Casimir bounds for a Heisenberg magnet on a graph of seven sites and eleven bonds

Site i has spin sᵢ and spin vector Sᵢ (ħ = 1). Enclose the lowest eigenvalue E₀ of
  (a) H = S₁·S₂ + S₁·S₃ + S₂·S₃ + S₂·S₄ + S₃·S₄ + S₃·S₅ + S₃·S₆ + S₄·S₆ + S₅·S₆ + S₅·S₇ + S₆·S₇, with all spins 1/2
  (b) H = 3S₁·S₂ + 2S₁·S₃ + 2S₂·S₃ + 2S₂·S₄ + S₃·S₄ + 2S₃·S₅ + 3S₃·S₆ + S₄·S₆ + 3S₅·S₆ + 2S₅·S₇ + 3S₆·S₇, with spin 1/2 on sites 1, 2, 3 and 5; 3/2 on sites 4, 6 and 7

Bounds are rounded outwards (lower ones down, upper ones up). Percentages come from the rounded numbers as printed.

(a) Giving each term its own lowest eigenvalue, E₀ ≥ −33/4. Larger blocks can do better, and the addition of angular momenta solves some of them.

If the spins of two groups of sites add up to p ≥ q, the scalar product of their spin vectors is at least −q(p + 1). Allowing stars (a site with some of its neighbours), write H as the sum of the left sides in
  (1/2)S₁·(S₂ + S₃) ≥ −(1/2)·(1/2)·2 = −1/2
  (1/2)S₂·(S₁ + S₃ + S₄) ≥ −(1/2)·(1/2)·(5/2) = −5/8
  (1/2)S₃·(S₁ + S₂ + S₄ + S₅ + S₆) ≥ −(1/2)·(1/2)·(7/2) = −7/8
  (1/2)S₄·(S₂ + S₃ + S₆) ≥ −5/8
  (1/2)S₅·(S₃ + S₆ + S₇) ≥ −5/8
  (1/2)S₆·(S₃ + S₄ + S₅ + S₇) ≥ −(1/2)·(1/2)·3 = −3/4
  (1/2)S₇·(S₅ + S₆) ≥ −1/2
The shared terms add up: 1/2 + 1/2 = 1 for S₁·S₂, S₁·S₃, S₂·S₃, S₂·S₄, S₃·S₄, S₃·S₅, S₃·S₆, S₄·S₆, S₅·S₆, S₅·S₇, S₆·S₇. So E₀ ≥ −9/2 = −4.5.

Over all pairs of a group with total spin S, Σ Sᵢ·Sⱼ = [S(S+1) − Σ sᵢ(sᵢ+1)]/2. Allowing fully connected groups, write H as the sum of the left sides in
  (3/7)S₂·(S₁ + S₄) ≥ −(3/7)·(1/2)·2 = −3/7
  (3/7)S₃·(S₁ + S₅) ≥ −3/7
  (1/7)S₄·(S₂ + S₆) ≥ −(1/7)·(1/2)·2 = −1/7
  (2/7)S₅·(S₃ + S₇) ≥ −(2/7)·(1/2)·2 = −2/7
  (1/7)S₆·(S₄ + S₇) ≥ −1/7
  (1/7)S₆·(S₃ + S₄ + S₇) ≥ −(1/7)·(1/2)·(5/2) = −5/28
  (4/7)[S₁·S₂ + S₁·S₃ + S₂·S₃] ≥ (4/7)(3/4 − 3·(3/4))/2 = −3/7
  (3/7)[S₂·S₃ + S₂·S₄ + S₃·S₄] ≥ (3/7)(3/4 − 3·(3/4))/2 = −9/28
  (4/7)[S₃·S₄ + S₃·S₆ + S₄·S₆] ≥ −3/7
  (2/7)[S₃·S₅ + S₃·S₆ + S₅·S₆] ≥ (2/7)(3/4 − 3·(3/4))/2 = −3/14
  (5/7)[S₅·S₆ + S₅·S₇ + S₆·S₇] ≥ (5/7)(3/4 − 3·(3/4))/2 = −15/28
Here 3/7 + 4/7 = 1 for S₁·S₂, S₁·S₃, S₃·S₄; 3/7 + 1/7 + 3/7 = 1 for S₂·S₄; 3/7 + 2/7 + 2/7 = 1 for S₃·S₅; 1/7 + 1/7 + 1/7 + 4/7 = 1 for S₄·S₆; 2/7 + 5/7 = 1 for S₅·S₇, S₅·S₆; 1/7 + 1/7 + 5/7 = 1 for S₆·S₇; 1/7 + 4/7 + 2/7 = 1 for S₃·S₆; 4/7 + 3/7 = 1 for S₂·S₃. So E₀ ≥ −99/28 ≥ −3.5358. Allowing bipartite blocks (two groups with every bond between them) gains nothing.

For an upper bound, take −2a + 2b + 2c − d, where a = (1,2)(3,4)(6,7), b = (2,4)(3,5)(6,7), c = (2,3)(4,6)(5,7), d = (1,3)(2,5)(6,7) are products of singlets (↑↓ − ↓↑)/√2, with the free spin up. Between two of them, Sᵢ·Sⱼ is −3/4 or 3/4 times the overlap if their bonds link i to j in an odd or even number of steps, and otherwise 0. So
  ⟨a|H|a⟩ = (3/4)(−1 − 1 − 1) = −9/4
  ⟨a|b⟩ = −1/4, ⟨a|H|b⟩ = (−3/16)(−1 − 1 + 1 − 1 − 1 − 1 − 1) = 15/16
  ⟨a|c⟩ = 1/8, ⟨a|H|c⟩ = (3/32)(−1 + 1 − 1 + 1 − 1 + 1 + 1 − 1 + 1 − 1 − 1) = −3/32
  ⟨a|d⟩ = 1/4, ⟨a|H|d⟩ = (3/16)(−1 − 1 + 1 − 1 − 1 − 1 − 1) = −15/16
  ⟨b|H|b⟩ = (3/4)(−1 − 1 − 1) = −9/4
  ⟨b|c⟩ = 1/4, ⟨b|H|c⟩ = (3/16)(−1 − 1 + 1 − 1 − 1 − 1 + 1 − 1 − 1) = −15/16
  ⟨b|d⟩ = −1/4, ⟨b|H|d⟩ = (−3/16)(−1 − 1 + 1 − 1 − 1 − 1 − 1) = 15/16
  ⟨c|H|c⟩ = (3/4)(−1 − 1 − 1) = −9/4
  ⟨c|d⟩ = 1/8, ⟨c|H|d⟩ = (3/32)(1 − 1 − 1 + 1 − 1 + 1 + 1 − 1 + 1 − 1 − 1) = −3/32
  ⟨d|H|d⟩ = (3/4)(−1 − 1) = −3/2
and ⟨H⟩ = [4·(−9/4) − 8·(15/16) − 8·(−3/32) + 4·(−15/16) + 4·(−9/4) + 8·(−15/16) − 4·(15/16) + 4·(−9/4) − 4·(−3/32) − 3/2]/[4 − 8·(−1/4) − 8·(1/8) + 4·(1/4) + 4 + 8·(1/4) − 4·(−1/4) + 4 − 4·(1/8) + 1] = −2.85.

Hence −3.5358 ≤ E₀ ≤ −2.85, a gap of 24% of the trial energy's depth below the spectrum's mean (at 0). Numerically (uncertified) E₀ ≈ −2.9567, so the lower bound has 84% of the slack.

(b) Term by term, E₀ ≥ −71/2.

Allowing stars, write H as the sum of the left sides in
  S₁·(S₂ + S₃) ≥ −(1/2)·2 = −1
  S₂·(S₁ + S₄) ≥ −(1/2)·3 = −3/2
  S₂·(S₁ + S₃ + S₄) ≥ −(1/2)·(7/2) = −7/4
  S₃·(S₁ + S₂ + S₄ + S₅ + S₆) ≥ −(1/2)·(11/2) = −11/4
  S₅·(S₃ + S₆ + S₇) ≥ −(1/2)·(9/2) = −9/4
  S₆·(S₃ + S₅ + S₇) ≥ −(3/2)·(7/2) = −21/4
  S₆·(S₃ + S₄ + S₅ + S₇) ≥ −(3/2)·5 = −15/2
  S₇·(S₅ + S₆) ≥ −(3/2)·3 = −9/2
Here 1 + 1 + 1 = 3 for S₁·S₂, S₃·S₆, S₅·S₆, S₆·S₇; 1 + 1 = 2 for S₁·S₃, S₂·S₄, S₂·S₃, S₃·S₅, S₅·S₇. So E₀ ≥ −53/2 = −26.5.

Allowing fully connected groups, write H as the sum of the left sides in
  2S₂·(S₁ + S₄) ≥ −2·(1/2)·3 = −3
  S₃·(S₅ + S₆) ≥ −3/2
  S₃·(S₁ + S₂ + S₄ + S₅ + S₆) ≥ −11/4
  S₆·(S₃ + S₄ + S₅ + S₇) ≥ −15/2
  S₁·S₂ + S₁·S₃ + S₂·S₃ ≥ (3/4 − 3·(3/4))/2 = −3/4
  2[S₅·S₆ + S₅·S₇ + S₆·S₇] ≥ 2(3/4 − 3/4 − 2·(15/4))/2 = −15/2
Here 2 + 1 = 3 for S₁·S₂; 1 + 1 = 2 for S₃·S₅, S₁·S₃, S₂·S₃; 1 + 1 + 1 = 3 for S₃·S₆; 1 + 2 = 3 for S₅·S₆, S₆·S₇. So E₀ ≥ −23. Allowing bipartite blocks gains nothing.

For an upper bound, take the state with
  S₁ + S₄ (spin 2) and S₂ coupled to spin 3/2 up, with scalar product −3/2 and ⟨S₁ᶻ⟩ = 9/20, ⟨S₂ᶻ⟩ = −3/10, ⟨S₄ᶻ⟩ = 27/20
  S₃ + S₇ (spin 2) and S₅ + S₆ (spin 2) coupled to spin 0, with scalar product −6
In a group of sites at its largest spin p, Sᵢ acts as sᵢ/p times the group's spin, and an inner bond gives sᵢsⱼ. The moments follow from a rule: if spins p and q are coupled to total spin S with Sᶻ = S, the first has the mean z component [S(S+1) + p(p+1) − q(q+1)]/(2S + 2). A bond between separate factors of the state gives ⟨Sᵢᶻ⟩⟨Sⱼᶻ⟩. This gives ⟨H⟩ = 3·(−3/8) + 2·(−9/8) + 2·(−3/8) + 3·(−9/8) + 3·(3/4) + 2·(−9/8) + 3·(−27/8) = −141/8 = −17.625.

Hence −23 ≤ E₀ ≤ −17.625, a gap of 30% of the trial energy's depth below the spectrum's mean (at 0). Numerically E₀ ≈ −18.6746, so the lower bound has 80% of the slack.